Beyond T2 with three-electron density matrices: H₂BNHCHO, (8e, 7o)

The model geometry is planar Cs, with these bond lengths in Å: C–O 1.20; C–N 1.40; B–N 1.42; C–H1 1.11; N–H2 1.01; B–H3 1.20; B–H4 1.20. Angles: B–N–C 126°, O–C–N 126°, H2–N–C 114°, H1–C–N 112°, H3–B–N 120°, H4–B–N 117°. Dihedrals: B–N–C–O 0°, H3–B–N–C 0°. H is the Coulomb Hamiltonian of 8 electrons in the 7 natural orbitals of a ¹A′ CASSCF/cc-pVDZ solution, with 11 inner orbitals (11 a′) kept full. This finite model is defined by its integrals in double precision, and its lower bounds say nothing about the continuum.

Orbitals (Cs labels; main atomic weights):
1 (a′): on O; O 2s 83%, O 2p 8%
2 (a″): π(C–N, B–N); N 2p 76%, B 2p 12%
3 (a′): σ(C–O); O 2p 65%, C 2p 24%
4 (a″): π(C–O); O 2p 67%, C 2p 27%
5 (a″): π*(C–O); C 2p 58%, O 2p 31%
6 (a′): σ*(C–O); C 2p 27%, C 2s 25%, O 2p 23%, non-valence 11%
7 (a″): π*(B–N); B 2p 55%, N 2p 12%, non-valence 33%

The determinant Φ with occupations |2222000⟩ lies at −194.2383 hartree. E is H's lowest singlet eigenvalue, in millihartree (mEh) from there, and −E will be called the correlation energy. How much of the gap that the two-electron conditions leave do the four three-electron conditions close, and which of them matter?

Energy bounds are rounded outwards (lower ones down, upper ones up). The gaps and percentages that follow come from the printed numbers.

⟨H⟩ is linear in the one- and two-electron density matrices (the moments), so its minimum under conditions that every state obeys is a lower bound, here certified in interval arithmetic. The minimizing moments are called the optimum. With annihilators a, occupations n = a†a and their total N, ⟨B†B⟩ ≥ 0 for any linear combination B of monomials aa (D), a†a† (Q) or a†a (G). For aaa (T1) or a†aa (T2), the three-electron terms cancel in ⟨B†B + BB†⟩ ≥ 0. The moments are spin-invariant, and obey the sum rules ⟨X(N − 8)⟩ = ⟨XS_z⟩ = 0 for X = 1 or a†a.

Full CI (254 ¹A′ functions) gives a state Ψ with the leading weights |2222000⟩ 0.953, |2220200⟩ 0.020, |2211110⟩ 0.010, |2022002⟩ 0.0064, |2202020⟩ 0.0037, |2022101⟩ 0.0015. Ψ proves E ≤ −85.8623 and is numerically exact, so a lower bound's gap to that is its own slack. With two-electron moments alone:
conditions | E ≥ | gap | gap over −E | seconds
DQG | −89.52 | 3.6577 | 4.3% | 0.2
DQG+T1 | −87.159 | 1.2967 | 1.5% | 0.3
DQG+T1+T2 | −85.9653 | 0.1030 | 0.12% | 2.0

T1 and T2 each ask only that a sum of two squares be positive. With three-electron moments as further unknowns, each square can be held positive alone: ⟨B†B⟩ ≥ 0 for B of type aaa (D3) and a†a†a† (Q3), which add up to T1, and a†aa (E3) and a†a†a (F3), which add up to T2. The sum rules, now also with X = a†a†aa, tie the 56 electron triples to the 28 pairs. The unknowns grow from 353 to 3,871, and the new conditions are matrices of these sizes, by spatial symmetry.
operators | a′ | a″
D3, Q3, spin 1/2 | 56 | 56
D3, Q3, spin 3/2 | 19 | 16
E3, F3, spin 1/2 | 171 | 172
E3, F3, spin 3/2 | 75 | 72

Each line below adds some of them to DQG+T1+T2. An eigenvalue is the least value of a condition's mean square over B with coefficients of norm 1, and the last column has those below −10⁻⁵ of the conditions left out, at the optimum found. That optimum is uncertified. Its three-electron moments do not enter ⟨H⟩ and need not be unique, so one violated inequality can sometimes be mended at no cost, even where the whole condition cannot.
added | E ≥ | gap over −E | share of the DQG+T1+T2 gap closed | seconds | eigenvalues
D3 and Q3 | −85.9652 | 0.12% | 0.1% | 45 | E3 −0.0010, F3 −0.0011
E3 | −85.8768 | 0.017% | 86% | 47 | Q3 −0.00011, F3 −0.00014
F3 | −85.8644 | 0.0024% | 98% | 48 | D3 −0.00002, E3 −0.00002
E3 and F3 | −85.8629 | 0.00070% | 99.4% | 57 | –
all four | −85.8629 | 0.00070% | 99.4% | 59 | –

With D3 and Q3, the optimum violates F3, for example on orbitals 1 [on O], 5 [π*(C–O)] and 6 [σ*(C–O)]. Take B₁ = a†₅↑a†₆↑a₁↓, B₂ = a†₁↑a†₆↑a₅↓ and B₃ = a†₁↑a†₅↑a₆↓.
rounded mean of | Ψ | optimum
B₁†B₁ = n₁↓(1−n₅↑)(1−n₆↑) = n₁↓ − n₁↓n₅↑ − n₁↓n₆↑ + n₁↓n₅↑n₆↑ | 0.96333 | 0.96319
B₂†B₂ = (1−n₁↑)n₅↓(1−n₆↑) | 0.00057 | 0.00051
B₃†B₃ = (1−n₁↑)(1−n₅↑)n₆↓ | 0.00015 | 0.00008
B₁†B₂ = −(1−n₆↑)a†₁↑a†₁↓a₅↓a₅↑ | 0.02193 | 0.02199
B₁†B₃ = (1−n₅↑)a†₁↑a†₁↓a₆↓a₆↑ | −0.01132 | −0.01135
B₂†B₃ = −(1−n₁↑)a†₅↑a†₅↓a₆↓a₆↑ | −0.00023 | −0.00008
For B = B₁ − 20B₂ + 24B₃, the last column gives ⟨B†B⟩ = 0.96319 + 400×0.00051 + 576×0.00008 − 40×0.02199 − 48×0.01135 + 960×0.00008 = −0.13433, against 0.07797 in Ψ. T2 lets this pass, because the optimum's ⟨BB†⟩ is about 19, which makes up for it. Imposing this 3×3 block alone gains next to nothing.

With E3, the optimum violates F3, for example on orbitals 1 [on O], 2 [π(C–N, B–N)] and 3 [σ(C–O)]. Take B₁ = a†₁↑a†₃↑a₂↓ and B₂ = a†₁↑a†₂↑a₃↓.
rounded mean of | Ψ | optimum
B₁†B₁ = (1−n₁↑)n₂↓(1−n₃↑) = n₂↓ − n₁↑n₂↓ − n₂↓n₃↑ + n₁↑n₂↓n₃↑ | 0.000011 | 0.000009
B₂†B₂ = (1−n₁↑)(1−n₂↑)n₃↓ | 0.000009 | −0.000006
B₁†B₂ = −(1−n₁↑)a†₂↑a†₂↓a₃↓a₃↑ | 0.000000 | −0.000026
The last column's −0.000006 for B₂ is already impossible, and the cross term makes it worse. For B = B₁ + B₂, ⟨B†B⟩ = 0.000009 − 0.000006 − 2×0.000026 = −0.000049, against 0.000020 in Ψ. T2 lets this pass, because the optimum's ⟨BB†⟩ is about 0.019, which makes up for it. Imposing this 2×2 block alone gains next to nothing.

The optima can be compared with Ψ. In this selection, n with no arrow counts both spins, and S is an orbital's spin.
rounded mean of | Ψ | all four | DQG+T1+T2 | DQG
n₁ | 1.998 | 1.998 | 1.998 | 1.997
n₂ | 1.981 | 1.981 | 1.981 | 1.979
n₃ | 1.980 | 1.980 | 1.980 | 1.978
n₄ | 1.945 | 1.945 | 1.945 | 1.941
n₅ | 0.057 | 0.057 | 0.057 | 0.063
n₆ | 0.020 | 0.020 | 0.020 | 0.021
n₇ | 0.018 | 0.018 | 0.018 | 0.020
a†₅↑a†₅↓a₄↓a₄↑ | −0.139 | −0.139 | −0.139 | −0.145
a†₇↑a†₇↓a₂↓a₂↑ | −0.081 | −0.081 | −0.081 | −0.083
a†₆↑a†₆↓a₃↓a₃↑ | −0.062 | −0.062 | −0.063 | −0.065
S₃·S₆ | −0.007 | −0.007 | −0.007 | −0.008
S₄·S₅ | −0.007 | −0.007 | −0.007 | −0.007

So −85.8629 ≤ E ≤ −85.8623. The three-electron conditions divide the gap by about 0.1030/0.0006 = 172, for 30 times the run time.